Casimir bounds for a Heisenberg magnet on the complete bipartite graph of 3 + 4 sites

Site i has spin sᵢ and spin vector Sᵢ (ħ = 1). Enclose the lowest eigenvalue E₀ of
  (a) H = S₁·S₄ + S₁·S₅ + S₁·S₆ + S₁·S₇ + S₂·S₄ + S₂·S₅ + S₂·S₆ + S₂·S₇ + S₃·S₄ + S₃·S₅ + S₃·S₆ + S₃·S₇, with all spins 1/2
  (b) H = S₁·S₄ + S₁·S₅ + S₁·S₆ + S₁·S₇ + S₂·S₄ + S₂·S₅ + S₂·S₆ + S₂·S₇ + S₃·S₄ + S₃·S₅ + S₃·S₆ + S₃·S₇, with spin 3/2 on sites 1, 2 and 3; 1/2 on sites 4, 5, 6 and 7
  (c) H = S₁·S₄ + S₁·S₅ + S₁·S₆ + S₁·S₇ + S₂·S₄ + S₂·S₅ + S₂·S₆ + S₂·S₇ + S₃·S₄ + S₃·S₅ + S₃·S₆ + S₃·S₇, with all spins 3/2
  (d) H = 2S₁·S₄ + S₁·S₅ + 2S₁·S₆ + 2S₁·S₇ + 2S₂·S₄ + S₂·S₅ + 2S₂·S₆ + 2S₂·S₇ + 2S₃·S₄ + S₃·S₅ + 2S₃·S₆ + 2S₃·S₇, with all spins 1/2

(a) Giving each term its own lowest eigenvalue, E₀ ≥ −9. Larger blocks can do better, and the addition of angular momenta solves some of them.

If the spins of two groups of sites add up to p ≥ q, the scalar product of their spin vectors is at least −q(p + 1). Allowing stars (a site with some of its neighbours), write H as the sum of the left sides in
  S₁·(S₄ + S₅ + S₆ + S₇) ≥ −(1/2)·3 = −3/2
  S₂·(S₄ + S₅ + S₆ + S₇) ≥ −3/2
  S₃·(S₄ + S₅ + S₆ + S₇) ≥ −3/2
So E₀ ≥ −9/2 = −4.5.

For an upper bound, take the state with
  S₄ + S₅ + S₆ + S₇ (spin 2) and S₁ + S₂ + S₃ (spin 3/2) coupled to spin 1/2 up, with scalar product −9/2 and ⟨S₁ᶻ⟩ = ⟨S₂ᶻ⟩ = ⟨S₃ᶻ⟩ = −1/6, ⟨S₄ᶻ⟩ = ⟨S₅ᶻ⟩ = ⟨S₆ᶻ⟩ = ⟨S₇ᶻ⟩ = 1/4
In a group of sites at its largest spin p, Sᵢ acts as sᵢ/p times the group's spin, and an inner bond gives sᵢsⱼ. The moments follow from a rule: if spins p and q are coupled to total spin S with Sᶻ = S, the first has the mean z component [S(S+1) + p(p+1) − q(q+1)]/(2S + 2). This gives ⟨H⟩ = −3/8 − 3/8 − 3/8 − 3/8 − 3/8 − 3/8 − 3/8 − 3/8 − 3/8 − 3/8 − 3/8 − 3/8 = −9/2 = −4.5. The bounds meet, so E₀ = −9/2 = −4.5.

(b) Term by term, E₀ ≥ −15.

Allowing stars, write H as the sum of the left sides in
  S₄·(S₁ + S₂ + S₃) ≥ −(1/2)·(11/2) = −11/4
  S₅·(S₁ + S₂ + S₃) ≥ −11/4
  S₆·(S₁ + S₂ + S₃) ≥ −11/4
  S₇·(S₁ + S₂ + S₃) ≥ −11/4
So E₀ ≥ −11.

For an upper bound, take the state with
  S₄ + S₅ + S₆ + S₇ (spin 2) and S₁ + S₂ + S₃ (spin 9/2) coupled to spin 5/2 up, with scalar product −11 and ⟨S₁ᶻ⟩ = ⟨S₂ᶻ⟩ = ⟨S₃ᶻ⟩ = 55/42, ⟨S₄ᶻ⟩ = ⟨S₅ᶻ⟩ = ⟨S₆ᶻ⟩ = ⟨S₇ᶻ⟩ = −5/14
This gives ⟨H⟩ = −11/12 − 11/12 − 11/12 − 11/12 − 11/12 − 11/12 − 11/12 − 11/12 − 11/12 − 11/12 − 11/12 − 11/12 = −11. The bounds meet, so E₀ = −11.

(c) Term by term, E₀ ≥ −45.

Allowing stars, write H as the sum of the left sides in
  S₁·(S₄ + S₅ + S₆ + S₇) ≥ −(3/2)·7 = −21/2
  S₂·(S₄ + S₅ + S₆ + S₇) ≥ −21/2
  S₃·(S₄ + S₅ + S₆ + S₇) ≥ −21/2
So E₀ ≥ −63/2 = −31.5.

For an upper bound, take the state with
  S₄ + S₅ + S₆ + S₇ (spin 6) and S₁ + S₂ + S₃ (spin 9/2) coupled to spin 3/2 up, with scalar product −63/2 and ⟨S₁ᶻ⟩ = ⟨S₂ᶻ⟩ = ⟨S₃ᶻ⟩ = −9/10, ⟨S₄ᶻ⟩ = ⟨S₅ᶻ⟩ = ⟨S₆ᶻ⟩ = ⟨S₇ᶻ⟩ = 21/20
This gives ⟨H⟩ = −21/8 − 21/8 − 21/8 − 21/8 − 21/8 − 21/8 − 21/8 − 21/8 − 21/8 − 21/8 − 21/8 − 21/8 = −63/2 = −31.5. The bounds meet, so E₀ = −63/2 = −31.5.

(d) Term by term, E₀ ≥ −63/4.

Allowing stars, write H as the sum of the left sides in
  S₁·(S₄ + S₆ + S₇) ≥ −(1/2)·(5/2) = −5/4
  S₁·(S₄ + S₅ + S₆ + S₇) ≥ −(1/2)·3 = −3/2
  S₂·(S₄ + S₆ + S₇) ≥ −5/4
  S₂·(S₄ + S₅ + S₆ + S₇) ≥ −3/2
  S₃·(S₄ + S₆ + S₇) ≥ −5/4
  S₃·(S₄ + S₅ + S₆ + S₇) ≥ −3/2
The shared terms add up: 1 + 1 = 2 for S₁·S₄, S₁·S₆, S₁·S₇, S₂·S₄, S₂·S₆, S₂·S₇, S₃·S₄, S₃·S₆, S₃·S₇. So E₀ ≥ −33/4 = −8.25. Allowing bipartite blocks (two groups with every bond between them) gains nothing.

For an upper bound, take the state with
  S₄ + S₅ + S₆ + S₇ (spin 2) and S₁ + S₂ + S₃ (spin 3/2) coupled to spin 1/2 up, with scalar product −9/2 and ⟨S₁ᶻ⟩ = ⟨S₂ᶻ⟩ = ⟨S₃ᶻ⟩ = −1/6, ⟨S₄ᶻ⟩ = ⟨S₅ᶻ⟩ = ⟨S₆ᶻ⟩ = ⟨S₇ᶻ⟩ = 1/4
This gives ⟨H⟩ = 2·(−3/8) − 3/8 + 2·(−3/8) + 2·(−3/8) + 2·(−3/8) − 3/8 + 2·(−3/8) + 2·(−3/8) + 2·(−3/8) − 3/8 + 2·(−3/8) + 2·(−3/8) = −63/8 = −7.875.

Hence −8.25 ≤ E₀ ≤ −7.875, a gap of 4.8% of the trial energy's depth below the spectrum's mean (at 0). Numerically (uncertified) E₀ ≈ −7.9747, so the lower bound has 73% of the slack.